A particle in a convex hexagon

The vertices are A(0, 0), B(5, 0), C(9, 2), D(8, 4), E(4, 7) and F(1, 5). Bound the lowest eigenvalue λ of the continuum −∇² with hard walls.

Bounds are rounded outwards (lower ones down, upper ones up), and mean energies are rounded up. Gaps and errors come from the printed bounds.

Each side has a linear function d that vanishes on it, and a point's distance from it is d/|∇d|.

side | function | length | value at (4, 3) | length/distance
AB | d₁ = y | 5 | 3 | 5/3
BC | d₂ = 2y + 5 − x | 2√5 | 7 | 10/7
CD | d₃ = 20 − 2x − y | √5 | 9 | 5/9
DE | d₄ = 40 − 3x − 4y | 5 | 16 | 25/16
EF | d₅ = 2x + 13 − 3y | √13 | 12 | 13/12
FA | d₆ = 5x − y | √26 | 17 | 26/17

The area is S = 41.5, the perimeter P = 25.413, and the last column adds up to Q = 7.8260. As 17d₁ + 2d₄ + 3d₅ = 119, the inradius is R ≤ 119/(17 + 10 + 3√13) ≤ 3.147. With j = 2.4048255… the first zero of J₀, the classical inequalities for convex regions give:

name | inequality | bound
Hersch | λ ≥ (π/2R)² | 0.2491
Makai | λ ≥ (πP/4S)² | 0.2313
Faber–Krahn | λ ≥ πj²/S | 0.4377
Pólya–Szegő | λ ≤ j²Q/2S | 0.5453
Pólya | λ ≤ (πP/2S)² | 0.9253

Next, |∇ψ|² = (1/13)(2∂xψ − 3∂yψ)² + (1/13)(3∂xψ + 2∂yψ)². The longest chords in these directions are (15/8)×(2, −3) (between E and (31/4, 11/8)) and (40/17)×(3, 2) (between A and (120/17, 80/17)). On a chord t×v, the squared derivative along v costs at least π²/t², so λ ≥ π²(64/2925 + 289/20800) ≥ 0.3530.

Barta's bound is the infimum of −∇²φ/φ for a positive φ. With φ = d₁^0.6 d₂^0.4 d₃^0.1 d₄^0.9 d₅^0.3 d₆^0.8 that ratio is

0.24/d₁² + 1.2/d₂² + 0.45/d₃² + 2.25/d₄² + 2.73/d₅² + 4.16/d₆² − 0.96/(d₁d₂) + 0.12/(d₁d₃) + 4.32/(d₁d₄) + 1.08/(d₁d₅) + 0.96/(d₁d₆) + 3.6/(d₂d₄) + 1.92/(d₂d₅) + 4.48/(d₂d₆) − 1.8/(d₃d₄) + 0.06/(d₃d₅) + 1.44/(d₃d₆) − 3.24/(d₄d₅) + 15.84/(d₄d₆) − 6.24/(d₅d₆).

Exact Bernstein coefficients on 15 triangles show it to be at least 0.293. At (3.9, 3.3), where d = (3.3, 7.7, 8.9, 15.1, 10.9, 16.2), it is 0.2943. This bound is below Faber–Krahn's.

Crouzeix–Raviart elements prove λ₂ ≥ 1.07, so Temple's bound is mean − variance/(1.07 − mean). The trial states are d₁d₂d₃d₄d₅d₆ times a polynomial. The mean energy and variance below belong to the polynomial that is best for Temple, and Rayleigh's upper bound has its own.

degree | terms | mean | variance | Temple | Rayleigh | gap/Rayleigh | time
0 | 1 | 0.5171 | 0.1264 | 0.2884 | 0.5171 | 44% | 7 ms
1 | 3 | 0.5073 | 0.114 | 0.3047 | 0.4986 | 39% | 8 ms
2 | 6 | 0.5231 | 0.0984 | 0.3431 | 0.4892 | 30% | 10 ms
4 | 15 | 0.5269 | 0.076741 | 0.3855 | 0.4835 | 20% | 20 ms
6 | 28 | 0.5301 | 0.06625 | 0.4073 | 0.4819 | 15% | 30 ms
8 | 45 | 0.5316 | 0.0597 | 0.4207 | 0.48119 | 13% | 50 ms

Lehmann–Goerisch with 776 quintic finite-element functions gives 0.4806395 ≤ λ ≤ 0.4806399. Measured from the latter, Temple's error at degree 8 is about 110 times Rayleigh's. At D, with 153.4°, ψ grows as r^1.17, but these polynomials as r².